A quantum dot of twelve unit cubes in three layers

Layer 1:
· · ·
A B ·
C · ·

Layer 2:
· D ·
E F G
H · ·

Layer 3:
· · ·
I J K
· · L

Layers are stacked along z, with x to the right and y up the page. Bound the lowest eigenvalue λ of the continuum −∇² in the union of A to L, with ψ = 0 on its surface. How much does λ rise when one cube is removed?

Bounds, including those on each rise, are rounded outwards (lower ones down, upper ones up). Gaps and rises come from the printed bounds.

Enlarging the dot lowers λ, so the enclosing 3×3×3 box gives λ ≥ π²(1/9 + 1/9 + 1/9) ≥ 3.289. The ball of the same volume 12, with a radius just under 1.4203, lies lower too (Faber–Krahn), so λ ≥ π²/1.4203² ≥ 4.892. Along a wall-to-wall chord of length ℓ, the kinetic energy is at least π²/ℓ² per unit probability. Summed over the axis-parallel chords through a point, 1/ℓ² is 1/9 + 1/9 + 1/4 = 17/36 in E and F; 1/9 + 1/4 + 1/4 = 11/18 in A and K; 1/9 + 1/9 + 1 = 11/9 in I and J; 1/9 + 1/4 + 1 = 49/36 in B and G; 1/4 + 1/4 + 1 = 3/2 in C and H; 1/4 + 1 + 1 = 9/4 in D and L. So λ ≥ 17π²/36 ≥ 4.660.

A plane section, which costs at least its own lowest level (certified separately), can replace two of the chords. Each cube then pays for its section and for the chord normal to it.

normal | sections and their lower bounds | a cheapest cube | λ ≥
x | ACEHI 4.69; BDFJ 8.10; GKL 9.58 | E: 4.69 + π²/9 | 5.78
y | ABEFGIJK 2.72; CH 12.33; D, L 19.73 | A: 2.72 + π²/4 | 5.18
z | DEFGH 7.68; IJKL 9.35; ABC 9.58 | E: 7.68 + π²/9 | 8.77

The inscribed 2×1×3 box ABEFIJ gives λ ≤ 49π²/36 ≤ 13.44. A better trial state mixes the normalized ground states of four boxes, each extended by zero: u₁ on ABEFIJ (2×1×3, level 13.44), u₂ on EFGIJK (3×1×2, level 13.44), u₃ on ACEH (1×2×2, level 14.81) and u₄ on DF (1×2×1, level 22.21). Where they overlap, (∫uᵢuⱼ, ∫∇uᵢ·∇uⱼ) is (0.656, 7.92) for u₁u₂; (0.291, 1.77) for u₁u₃; (0.258, 1.56) for u₁u₄ and u₂u₄; (0.0684, 0.0751) for u₂u₃. These are rounded to the safe side, and ψ = 10u₁ + 5u₂ + 7u₃ + 2u₄ has ∫ψ² ≥ 304.608 and ∫|∇ψ|² ≤ 3633.187, so λ ≤ 11.93.

Hersch's method gives each shared face its own number p, and adds p∫ψ² over that face to the energy on one side and −p∫ψ² on the other, which changes nothing in total. Each cube then separates into intervals with these Robin coefficients at their ends (∞ at walls), and λ is at least the lowest cube's level. The table gives each interval's two coefficients and its ground state, with rounded constants and coordinates measured within the cube, and adds up the exact levels, each rounded down.

cube | x ends: ground state | y | z | level ≥
A | (∞, 0.7): sin(1.92x) | (1.5, ∞): sin(2.17(1−y)) | (∞, −0.6): sin(1.05z) | 3.68 + 4.72 + 1.10 = 9.50
B | (−0.7, ∞): sin(0.921(1−x)) | (∞, ∞): sin(πy) | (∞, −1.4): sinh(1.14z) | 0.84 + 9.86 − 1.31 = 9.39
C | (∞, ∞): sin(πx) | (∞, −1.5): sinh(1.29y) | (∞, −0.5): sin(1.17z) | 9.86 − 1.66 + 1.35 = 9.55
D | (∞, ∞): sin(πx) | (−3.2, ∞): sinh(3.19(1−y)) | (∞, ∞): sin(πz) | 9.86 − 10.18 + 9.86 = 9.54
E | (∞, 0): sin(πx/2) | (2, ∞): sin(2.29(1−y)) | (0.6, 1.7): cos(1.33z − 0.42) | 2.46 + 5.23 + 1.77 = 9.46
F | (0, 1.9): cos(1.06x) | (∞, 3.2): sin(2.48y) | (1.4, 1.3): cos(1.48z − 0.76) | 1.12 + 6.15 + 2.18 = 9.45
G | (−1.9, ∞): sinh(1.80(1−x)) | (∞, ∞): sin(πy) | (∞, 0.2): sin(1.69z) | −3.24 + 9.86 + 2.85 = 9.47
H | (∞, ∞): sin(πx) | (∞, −2): sinh(1.92y) | (0.5, ∞): sin(1.84(1−z)) | 9.86 − 3.67 + 3.37 = 9.56
I | (∞, −0.2): sin(1.43x) | (∞, ∞): sin(πy) | (−1.7, ∞): sinh(1.55(1−z)) | 2.05 + 9.86 − 2.42 = 9.49
J | (0.2, 0.5): cos(0.802x − 0.24) | (∞, ∞): sin(πy) | (−1.3, ∞): sinh(0.978(1−z)) | 0.64 + 9.86 − 0.96 = 9.54
K | (−0.5, ∞): sin(1.17(1−x)) | (3.2, ∞): sin(2.48(1−y)) | (−0.2, ∞): sin(1.43(1−z)) | 1.35 + 6.15 + 2.05 = 9.55
L | (∞, ∞): sin(πx) | (∞, −3.2): sinh(3.19y) | (∞, ∞): sin(πz) | 9.86 − 10.18 + 9.86 = 9.54

Hence λ ≥ 9.39, set by B, which beats the planes' 8.77. Subdividing tightens this. Each row below uses the optimal p on its grid for the lower bound, and Rayleigh–Ritz with piecewise triquadratic functions for the upper one. Graded parts grow as 1:3:5 from both ends.

parts per side | numbers p | functions | lower | upper | gap/upper | time
1 | 15 | 31 | 9.49 | 11.00 | 14% | 10 ms
2 equal | 204 | 471 | 9.89 | 10.81 | 8.5% | 40 ms
4 equal | 1968 | 4879 | 10.27 | 10.71 | 4.1% | 0.5 s
4 graded | 1968 | 4879 | 10.38 | 10.68 | 2.8% | 0.5 s
6 graded | 7020 | 17831 | 10.51 | 10.67 | 1.5% | 3.8 s

Removing a cube can only raise λ. The same method encloses the new level, here for seven of the cubes, favouring the well-occupied ones, beside the (uncertified) probability that each held before. Rises are measured from [10.51, 10.67].

removed | probability | lower | upper | rise
A | 11% | 11.44 | 11.76 | 7.2% to 12%
C | 2.6% | 10.83 | 11.13 | 1.4% to 5.9%
D | 1.7% | 11.05 | 11.26 | 3.5% to 7.2%
E | 27% | 12.77 | 13.08 | 19% to 25%
F, which cuts off D | 33% | 13.72 | 13.91 | 28% to 33%
H | 3.9% | 11.13 | 11.39 | 4.3% to 8.4%
J | 7.3% | 11.28 | 11.57 | 5.7% to 11%